Ground-state bootstrap of three planar rotors with cosine coupling

The angles φⱼ have period 2π, and nⱼ = −i ∂/∂φⱼ has no cut-off. H = n₁² + n₂² + n₃² + V, with
  V = 2 cos φ₁ − 4 cos(φ₁ − φ₃) + 4 cos(φ₂ − φ₃).
Bound the ground energy E₀ on both sides.

Bounds, including derived ones, are rounded outwards (lower ones down, upper ones up). Gaps and growth factors come from the printed numbers.

The ground state is invariant under (φ₁, φ₂, φ₃) → (−φ₁, −φ₂, −φ₃). For an angle θ, write i[H, θ] = 2κm with [θ, m] = i, and V′ = i[m, V]. The stationarity of m sin tθ is the recursion 2κt⟨m cos tθ m⟩ = ⟨V′ sin tθ⟩ − ½κt³⟨cos tθ⟩. For instance, at t = 1:
  θ = φ₁: κ = 1, m = n₁, V′ = −2 sin φ₁ + 4 sin(φ₁ − φ₃)
    ⟨m cos θ m⟩ = −0.5 − 0.25⟨cos φ₁⟩ + ⟨cos φ₃⟩ + 0.5⟨cos 2φ₁⟩ − ⟨cos(2φ₁ − φ₃)⟩
  θ = φ₁ − φ₃: κ = 2, m = 0.5n₁ − 0.5n₃, V′ = −sin φ₁ + 4 sin(φ₁ − φ₃) − 2 sin(φ₂ − φ₃)
    ⟨m cos θ m⟩ = 0.5 − 0.125⟨cos φ₃⟩ − 0.25⟨cos(φ₁ − φ₃)⟩ − 0.25⟨cos(φ₁ − φ₂)⟩ + 0.125⟨cos(2φ₁ − φ₃)⟩ − 0.5⟨cos(2φ₁ − 2φ₃)⟩ + 0.25⟨cos(φ₁ + φ₂ − 2φ₃)⟩
  θ = φ₂ − φ₃: κ = 2, m = 0.5n₂ − 0.5n₃, V′ = 2 sin(φ₁ − φ₃) − 4 sin(φ₂ − φ₃)
    ⟨m cos θ m⟩ = −0.5 + 0.25⟨cos(φ₁ − φ₂)⟩ − 0.25⟨cos(φ₂ − φ₃)⟩ − 0.25⟨cos(φ₁ + φ₂ − 2φ₃)⟩ + 0.5⟨cos(2φ₂ − 2φ₃)⟩

For a real periodic F, H is the local energy ε = (H exp F)/exp F plus a positive form in the operators ∂ⱼ − ∂ⱼF. Take
  F = −0.7 cos φ₁ + 0.6 cos(φ₁ − φ₃) − 0.8 cos(φ₂ − φ₃)
  ∂₁F = 0.7 sin φ₁ − 0.6 sin(φ₁ − φ₃)
  ∂₂F = 0.8 sin(φ₂ − φ₃)
  ∂₃F = 0.6 sin(φ₁ − φ₃) − 0.8 sin(φ₂ − φ₃)
  ε = −1.245 + 1.3 cos φ₁ + 0.42 cos φ₃ + 0.245 cos 2φ₁ − 2.8 cos(φ₁ − φ₃) + 0.48 cos(φ₁ − φ₂) + 2.4 cos(φ₂ − φ₃) − 0.42 cos(2φ₁ − φ₃) + 0.36 cos(2φ₁ − 2φ₃) − 0.48 cos(φ₁ + φ₂ − 2φ₃) + 0.64 cos(2φ₂ − 2φ₃)
A sum of squares proves ε ≥ −6.8, so E₀ ≥ −6.8. With more harmonics,
  F = −0.59 cos φ₁ + 0.7 cos(φ₁ − φ₃) − 0.16 cos(φ₁ − φ₂) − 0.99 cos(φ₂ − φ₃) + 0.02 cos(φ₁ + φ₂ − 2φ₃) − 0.04 cos(2φ₂ − 2φ₃)
  ε = −1.67735 + 1.41 cos φ₁ − 0.0944 cos φ₂ + 0.413 cos φ₃ + 0.17405 cos 2φ₁ − 2.699 cos(φ₁ − φ₃) + 0.3778 cos(φ₁ − φ₂) + 1.9316 cos(φ₂ − φ₃) − 0.413 cos(2φ₁ − φ₃) + 0.0944 cos(2φ₁ − φ₂) + 0.0118 cos(φ₂ − 2φ₃) + 0.49 cos(2φ₁ − 2φ₃) − 0.112 cos(2φ₁ − φ₂ − φ₃) + 0.0256 cos(2φ₁ − 2φ₂) − 0.5858 cos(φ₁ + φ₂ − 2φ₃) + 0.2144 cos(φ₁ − 2φ₂ + φ₃) + 0.6601 cos(2φ₂ − 2φ₃) − 0.0118 cos(2φ₁ + φ₂ − 2φ₃) + 0.042 cos(2φ₁ + φ₂ − 3φ₃) − 0.1154 cos(φ₁ + 2φ₂ − 3φ₃) + 0.0128 cos(φ₁ − 3φ₂ + 2φ₃) + 0.1584 cos(3φ₂ − 3φ₃) + 0.0012 cos(2φ₁ + 2φ₂ − 4φ₃) − 0.0048 cos(φ₁ + 3φ₂ − 4φ₃) + 0.0064 cos(4φ₂ − 4φ₃)
Now ε ≥ −6.32, so E₀ ≥ −6.32.

At level L, an operator O combines products of up to L of V's exponentials, and of up to L − 1 with one nⱼ. Every state has ⟨O†O⟩ ≥ 0, and the ground state is stationary and has ⟨O†[H, O]⟩ ≥ 0 too. The least and greatest ⟨H⟩ that they allow bound E₀, by exactly checked semidefinite duals. The gap is from the lower bound to the best trial energy, relative to the zero-point energy, E₀ − min V ≈ 4.31.

L | operators | lower, from ⟨O†O⟩ alone | lower | upper | gap | seconds
1 | 10 | −6.17 | −6.08 | none | 0.090 | 0.09
2 | 46 | −5.731 | −5.708 | −3.94 | 0.0035 | 2

Trial states give E₀ ≤ −5.22 (a product state) and E₀ ≤ −5.693 (all |nⱼ| ≤ 9). With constraints left out at level 2:

restriction | lower | distance from the best trial energy grows by
no exponential multiplies an nⱼ | −5.788 | ×6.3
⟨O†[H, O]⟩ ≥ 0 only at level 1, stationarity kept | −5.729 | ×2.4
no new operator uses φ₁ | −5.755 | ×4.1
no new operator uses φ₁ − φ₃ | −5.81 | ×7.8
no new operator uses φ₂ − φ₃ | −5.85 | ×10

The constraints bound other means too. The last two columns are uncertified.

mean of | certified at level 2, with ⟨H⟩ ≤ the trial energy | an optimum of ⟨O†O⟩ ≥ 0 at level 1 | product state
cos(φ₁ − φ₃) | [0.761, 0.772] | 0.77 | 0.73
cos(φ₂ − φ₃) | [−0.764, −0.748] | −0.76 | −0.70
cos φ₁ | [−0.797, −0.778] | −0.79 | −0.85
n₁² | [0.689, 0.716] | 0.56 | 0.76
n₁n₂ | [−0.077, −0.056] | −0.051 | 0 within 10⁻⁴
n₃² | [0.747, 0.785] | 0.59 | 0.84

O = −sin φ₁ − 0.6 sin(φ₁ − φ₃) − 0.3 sin(φ₂ − φ₃) has zero mean, ⟨O[H, O]⟩ ≤ 0.358 and ⟨O²⟩ ≥ 0.229, so E₁ − E₀ ≤ 1.564 (diagonalization gives 0.891). The harmonic approximation min V + ½Σω, with min V ≈ −10 and ω ≈ 1.01, 3.19, 4.98, gives −5.41, which is provably too high.